Free energy of the three-state Potts ferromagnet on the square lattice

The infinite square lattice has a site at each integer (x,y). Bonds join sites that differ by (1,0) or (0,1). Each site has one of the colours a, b, c, and δᵢⱼ is 1 for equal colours and 0 otherwise. The Boltzmann weight has a factor 2^δᵢⱼ for each bond. Bound κ = lim Z^(1/N), where Z sums these weights on a rectangle of N sites with free boundaries. The free energy per site is −kT ln κ.

Bounds are rounded outwards (lower ones down, upper ones up), and the gaps between them come from the printed numbers.

Let λₙ and μₙ be the growth factors of Z per row on an open strip and on a cylinder, with rows of n sites. Building Z column by column instead uses a matrix S that is symmetric, because the weights are mirror symmetric. It is also positive semidefinite, by Schur's product theorem, since the matrix of weights along a bond of a row is. Rayleigh's principle for S, with half of a strip as trial vector, gives κ^(n−m) ≥ λₙ/λₘ for any m < n, and tr Sⁿ gives κⁿ ≤ μₙ (Calkin–Wilf).

Each growth factor is the top eigenvalue of a transfer matrix T. Rows equivalent under spatial symmetry or any permutation of the states form one class. Entry (i, j) sums the weights of all rows of class j that can follow one of class i.

Strip of 1, on a alone: λ₁ = 4.
Strip of 2, on aa, ab: T = [12 10; 10 11], so λ₂ = (23 + √401)/2 ≈ 21.512.
Cylinder of 2, joined both ways round, on aa, ab: T = [24 10; 20 11], so μ₂ = (35 + √969)/2 ≈ 33.064.
Strip of 3, on aaa, aab, aba, abc: T = [40 56 14 12; 28 60 13 14; 28 52 17 14; 24 56 14 16] maps (28, 26, 25, 25) to (3226, 3019, 2911, 2878), so 2878/25 ≤ λ₃ ≤ 2911/25. Numerically, λ₃ ≈ 115.79.
Cylinder of 3, on aaa, aab, abc: T = [80 84 12; 56 86 14; 48 84 16] has the characteristic factor x³ − 182x² + 3080x − 4096, so μ₃ ≈ 163.29.
Strip of 4, on aaaa, aaab, aaba, aabb, aabc, abab, abac, abba, abbc, abca: T = [144 176 88 72 64 18 32 36 32 16; 88 184 68 76 72 19 36 38 40 16; 88 136 92 76 72 19 36 38 32 20; 72 152 76 108 88 16 34 32 34 17; 64 144 72 88 88 17 38 34 38 19; 72 152 76 64 68 27 44 32 34 17; 64 144 72 68 76 22 44 34 38 19; 72 152 76 64 68 16 34 54 44 22; 64 160 64 68 76 17 38 44 52 18; 64 128 80 68 76 17 38 44 36 26] maps (55, 51, 49, 50, 48, 47, 46, 48, 48, 46) to (34198, 31841, 30369, 31326, 29893, 29143, 28828, 29932, 29847, 28599), so 30369/49 ≤ λ₄ ≤ 28828/46. Numerically, λ₄ ≈ 623.24.
Cylinder of 4, on aaaa, aaab, aabb, aabc, abab, abac: T = [288 352 144 128 18 32; 176 320 152 144 19 36; 144 304 172 156 16 34; 128 288 156 164 17 38; 144 304 128 136 27 44; 128 288 136 152 22 44] maps (45, 39, 38, 36, 36, 35) to (38536, 33304, 32254, 30766, 30608, 29964), so 32254/38 ≤ μ₄ ≤ 38536/45. Numerically, μ₄ ≈ 853.76.
Cylinder of 5, on aaaaa, aaaab, aaabb, aaabc, aabab, aabac, aabbc, aabcb, ababc: T = [1088 1520 1040 480 260 240 400 200 100; 608 1224 1048 496 262 248 456 228 114; 416 1048 1192 528 234 232 536 244 110; 384 992 1056 544 232 240 528 256 124; 416 1048 936 464 298 264 440 244 134; 384 992 928 480 264 272 496 256 132; 320 912 1072 528 220 248 608 264 116; 320 912 976 512 244 256 528 272 132; 320 912 880 496 268 264 464 264 152] maps (51, 44, 42, 40, 39, 39, 39, 38, 37) to (231648, 199276, 190932, 182660, 178508, 176268, 178880, 173232, 167748), so 176268/39 ≤ μ₅ ≤ 178880/39. Numerically, μ₅ ≈ 4548.0.

Each eigenvalue lies between a Rayleigh quotient and the largest ratio (Tv)ᵢ/vᵢ of a positive vector (Collatz–Wielandt), and what follows uses those enclosures unrounded, or the exact values. The table takes the best m, and gives the least gap so far in ln κ over the estimated entropy, Δ ≈ 0.947 per site.
n | m | κ ≥ | κ ≤ | gap/Δ | time
2 | 1 | 5.3781 | 5.7502 | 7.1% | <0.01 s
3 | 2 | 5.3822 | 5.4659 | 1.6% | <0.01 s
4 | 3 | 5.3827 | 5.4055 | 0.45% | <0.01 s
5 | 4 | 5.3827 | 5.3897 | 0.14% | <0.01 s
6 | 5 | 5.3828 | 5.3851 | 0.045% | <0.01 s
7 | 6 | 5.38280 | 5.38358 | 0.015% | 0.02 s
8 | 7 | 5.38280 | 5.38308 | 0.0055% | 0.07 s
9 | 8 | 5.382806 | 5.382906 | 0.0020% | 0.2 s
10 | 9 | 5.382806 | 5.382844 | 0.00075% | 1 s
11 | 10 | 5.382806 | 5.382821 | 0.00029% | 4 s
12 | 11 | 5.3828064 | 5.3828119 | 0.00011% | 12 s

Altogether 1.68320987 ≤ ln κ ≤ 1.68321090. With all weights raised to the powers 1 ∓ 0.002, μ₁₂ gives κ ≤ 5.3749043 and κ ≤ 5.3907397. As ln κ is convex in that power, chords to κ ≥ 5.3828064 bound its slope, the mean log weight per site: 0.7345 ≤ ⟨ln w⟩ ≤ 0.7364. So the entropy has 0.9468 ≤ ln κ − ⟨ln w⟩ ≤ 0.9488.